The best order of 7 unequal ions on a ring

7 classical particles move on a circle of radius 1: 1 of kind A (charge q = 1), 1 of kind B (charge q = 2), 1 of kind C (charge q = 3), 2 of kind D (charge q = 4) and 2 of kind E (charge q = 9). A pair at chord distance r adds qq′/r. Find the order in the ground state, and enclose its energy E₀.

Bounds, including the cost of other orders, are rounded outwards (lower ones down, upper ones up), and the closest rival's energy down and its slack up. Percentages come from the printed bounds.

Clusters first. Each pair is best off diametrically opposite, which gives AB 1 × 1, AC 1 × 1.5, AD 2 × 2, AE 2 × 4.5, BC 1 × 3, BD 2 × 4, BE 2 × 9, CD 2 × 6, CE 2 × 13.5, DD 1 × 8, DE 4 × 18, EE 1 × 40.5. So E₀ ≥ 204. The sum of a triple's three such pair energies has the minimum (certified as below) ABC 6.228 (×1), ABD 7.859 (×2), ABE 15.824 (×2), ACD 10.611 (×2), ACE 21.231 (×2), ADD 13.321 (×1), ADE 26.573 (×4), AEE 52.820 (×1), BCD 14.893 (×2), BCE 28.524 (×2), BDD 18.276 (×1), BDE 34.671 (×4), BEE 64.564 (×1), CDD 23.051 (×1), CDE 42.503 (×4), CEE 75.937 (×1), DDE 50.162 (×2), DEE 87.046 (×2). Each pair lies in 5 triples, and dividing the total by 5 gives E₀ ≥ 228.29. The 35 clusters of 4, divided by 10, give 247.81. The 21 clusters of 5, divided by 10, give 264.66.

In a fixed cyclic order a pair's angle θ stays between 0 and 2π, and with r = 2 sin(θ/2) its energy has a second derivative of at least (1/8)qq′. Under shifts δ with Σqδ = 0, the pairs' Taylor terms ½ × (1/8)qq′(δ − δ′)² add up to 2Σqδ², as Σq = 32. So trial angles with net torques G (per radian) bound their whole order by E ≥ E_trial − Σ (1/8)G²/q. Take ADCEBDE at 0, 35.15, 81.22, 143.92, 200.83, 242.55, 310.72 degrees. For each later particle, a row gives the distance, the pair energy and the torque on that particle, each calculated from the angles.
A₁ | 0.6039, 6.62352644, 10.4558 | 1.3018, 2.30447765, 1.3439 | 1.9017, 4.7326547, 0.7707 | 1.967, 1.01675182, −0.0934 | 1.7094, 2.34004223, −0.7107 | 0.8338, 10.79355519, −11.7659
D₂ | 0.7826, 15.33376391, 18.0314 | 1.6259, 22.14162851, 7.9303 | 1.9844, 4.03143731, 0.2532 | 1.9431, 8.23427229, −1.0036 | 1.3438, 26.78912238, −14.7644
C₃ | 1.0405, 25.94833625, 21.2969 | 1.7286, 3.47094193, 1.0099 | 1.9735, 6.08052553, 0.4998 | 1.8163, 14.86549741, −3.4265
E₄ | 0.9529, 18.88897596, 17.4272 | 1.5166, 23.73714971, 10.2032 | 1.9867, 40.77019363, 2.3586
B₅ | 0.7122, 11.23325041, 14.7394 | 1.6372, 10.99436624, 3.857
D₆ | 1.1208, 32.11864257, 23.7329
particle | G | slack
A₁ | −0.0004 | 2.0×10⁻⁸
D₂ | 0.0089 | 2.5×10⁻⁶
C₃ | −0.0048 | 9.6×10⁻⁷
E₄ | 0.0089 | 1.1×10⁻⁶
B₅ | 0.0005 | 1.6×10⁻⁸
D₆ | −0.0048 | 7.2×10⁻⁷
E₇ | −0.0083 | 9.6×10⁻⁷
The rows' pair energies sum to 27.81100803 + 76.5302244 + 50.36530112 + 83.3963193 + 22.22761665 + 32.11864257. The minimum for ADCEBDE is therefore in [292.449105, 292.449113].

trial for ADCEBDE | lower | upper | gap/E₀
equal spacing | 240 | 300 | 21%
equilibrium rounded to 5° | 290.4 | 292.7 | 0.79%
equilibrium rounded to 1° | 292.434 | 292.453 | 0.0065%
equilibrium rounded to 0.1° | 292.44848 | 292.44920 | 0.00025%
Measured from the final upper bound, the cluster bounds leave 30%, 22%, 15% and 9.5%.

The closest rival, ADBECDE, taken at 0, 35.13, 76.15, 132.72, 195.69, 242.51, 310.72, has the torques 0.0022, −0.0116, 0.0054, 0.0078, −0.004, −0.0011, 0.0013, so it can't go below its energy less its slack, 292.45020 − 0.00001 = 292.45019. Certifying all 90 orders (up to rotation and reflection) at their equilibria, in interval arithmetic, took 0.2 s. The table has the lowest 14 and the highest two.
rank | order | spacings, each to the nearest degree | E, at least
1 | ADCEBDE | 35, 46, 63, 57, 42, 68, 49 | 292.449111
2 | ADBECDE | 35, 41, 57, 63, 47, 68, 49 | 292.45020
3 | ADBEDCE | 35, 41, 57, 68, 47, 63, 49 | 292.45044
4 | ADCEDBE | 35, 46, 63, 68, 42, 57, 49 | 292.45163
5 | ADDCEBE | 35, 50, 46, 63, 59, 59, 49 | 292.4736
6 | ADDEBCE | 35, 51, 68, 57, 37, 63, 49 | 292.4760
7 | ADDECBE | 35, 51, 68, 63, 37, 57, 49 | 292.4785
8 | ADEBDCE | 36, 68, 57, 41, 46, 63, 50 | 292.4858
9 | ADECDBE | 36, 68, 63, 46, 41, 56, 50 | 292.4881
10 | ACEBDDE | 32, 63, 57, 41, 50, 68, 49 | 292.5026
11 | ACEDDBE | 32, 63, 68, 50, 41, 56, 49 | 292.5061
12 | ADDBECE | 35, 50, 41, 57, 64, 64, 49 | 292.5131
13 | ABECDDE | 27, 57, 63, 46, 50, 68, 49 | 292.556
14 | ABEDDCE | 27, 57, 68, 50, 46, 63, 49 | 292.557
89 | ABCDEED | 24, 34, 45, 68, 89, 67, 32 | 294.40
90 | ABDEEDC | 24, 39, 67, 89, 68, 44, 28 | 294.46
The first equilibrium's energy is at most 292.449112. So 292.449111 ≤ E₀ ≤ 292.449112, and the ground state is ADCEBDE. Any inequivalent order costs at least 0.0010 more, about 0.00034% of E₀.